Quantum Max Cut on a graph with 9 vertices and 13 edges, with weights

On 9 qubits, hᵢⱼ = (1 − SWAPᵢⱼ)/2 projects on a singlet. Bound the top eigenvalue λ of Σ w hᵢⱼ over the 13 edges:
w = 3 on 3–8
w = 2 on 1–4, 3–4, 7–8
w = 1 on 1–2, 2–3, 2–4, 4–5, 5–6, 5–9, 6–7, 6–9, 8–9

Bounds are rounded outwards (lower ones down, upper ones up). Percentages come from the printed bounds, and the share of λ that the matching achieves is rounded down.

Any state's score bounds λ from below. A maximum cut, {1,3,5,7,9} | {2,4,6,8}, misses 2–4, 5–9, and scores 16/2 as a product state. Singlets on the matching 1–4, 3–8, 5–9, 6–7 leave 1/4 on the other edges, and score 7 + 11/4 = 9.75.

From above, a star of d edges has Σh ≤ (d+1)/2, so the positive parts of 2⟨h⟩ − 1 form a fractional matching. Its dual, yᵢ + yⱼ ≥ w with y = 2 on {8} and 1 on {1,3,4,6,9} (0 elsewhere), gives λ ≤ (18 + 7)/2 = 12.5.

Squares of Hermitian operators are nonnegative, and expand by h² = h and {hᵢⱼ, hᵢₖ} = (hᵢⱼ + hᵢₖ − hⱼₖ)/2.
  (7 − 3(h₂₃ + h₃₄) − 4h₃₈)² = 49 − 22.5(h₂₃ + h₃₄) − 28h₃₈ − 4.5h₂₄ − 6(h₂₈ + h₄₈), weight 12
  (2 − (h₁₄ + h₃₄ + h₄₅))² = 4 − 2(h₁₄ + h₃₄ + h₄₅) − 0.5(h₁₃ + h₁₅ + h₃₅), weight 135
  (4 − 3h₆₇ − 2h₇₈)² = 16 − 12h₆₇ − 9h₇₈ − 3h₆₈, weight 22
  (9 − 6h₃₈ − 4h₇₈ − 3h₈₉)² = 81 − 51h₃₈ − 38h₇₈ − 30h₈₉ − 12h₃₇ − 9h₃₉ − 6h₇₉, weight 9
  (3 − 2(h₁₂ + h₁₄ + h₂₄))² = 9 − 6(h₁₂ + h₁₄ + h₂₄), weight 45
  (3 − 2(h₅₆ + h₅₉ + h₆₉))² = 9 − 6(h₅₆ + h₅₉ + h₆₉), weight 45
The weighted sum is ≥ 0, with constant 12×49 + 135×4 + 22×16 + 9×81 + 45×9 + 45×9 = 3019. Dropping non-edges, each coefficient of −h should reach 270w:
  1–2: 45×6 = 270
  1–4: 135×2 + 45×6 = 540
  2–3: 12×22.5 = 270
  2–4: 12×4.5 + 45×6 = 324
  3–4: 12×22.5 + 135×2 = 540
  3–8: 12×28 + 9×51 = 795, short by 15
  4–5: 135×2 = 270
  5–6: 45×6 = 270
  5–9: 45×6 = 270
  6–7: 22×12 = 264, short by 6
  6–9: 45×6 = 270
  7–8: 22×9 + 9×38 = 540
  8–9: 9×30 = 270
Since h ≤ 1, λ ≤ (3019 + 21)/270 < 11.2593.

Diagonalization certifies 10.58145 ≤ λ ≤ 10.58146. Measured from the lower end, the stars are 18% off and these squares 6.4%. At level k of a hierarchy, a semidefinite program finds the best sum of squares of degree-k polynomials in Paulis or swaps:
  Pauli level 1 (36 moments): λ ≤ 15.0340, 42% off
  swap level 1 (414 moments): λ ≤ 10.7971, 2.0% off
  Pauli level 2 (414 moments, 0.3 s): λ ≤ 10.6767, 0.90% off
  swap level 1 plus products of two edges (1218 moments, 2 s): λ ≤ 10.58146, <0.001% off

Uncertified ⟨h⟩ at swap level 1 (in brackets, the top eigenstate): 0.69 (0.69) on 1–2, 0.74 (0.75) on 1–4, 0.60 (0.63) on 2–3, 0.06 (0.03) on 2–4, 0.59 (0.59) on 3–4, 0.71 (0.69) on 3–8, 0.58 (0.54) on 4–5, 0.46 (0.56) on 5–6, 0.45 (0.06) on 5–9, 0.73 (0.61) on 6–7, 0.56 (0.76) on 6–9, 0.69 (0.70) on 7–8, 0.50 (0.54) on 8–9. The relaxation puts 12.160 on the 36 pairs within {1…9}, where a total spin ≥ 1/2 allows (9 − 1)(9 + 3)/8 = 12. That constraint alone gives 10.7765, closing 10% of the gap.

Total spin 9/2 scores 0. For each lower total spin S, the top eigenvalue, and its bound from swap level 1 with ⟨hS²⟩ = S(S+1)⟨h⟩ imposed:
  S = 7/2, irrep [8,1], dimension 9 − 1 = 8: 5.003; bound 5.004
  S = 5/2, irrep [7,2], dimension 36 − 9 = 27: 8.135; bound 8.224
  S = 3/2, irrep [6,3], dimension 84 − 36 = 48: 9.966; bound 10.098
  S = 1/2, irrep [5,4], dimension 126 − 84 = 42: 10.581; bound 10.767
Only S = 1/2 has a bound reaching λ.

By the printed squares alone, the matching achieves 9.75/11.2593 ≥ 86.5% of λ.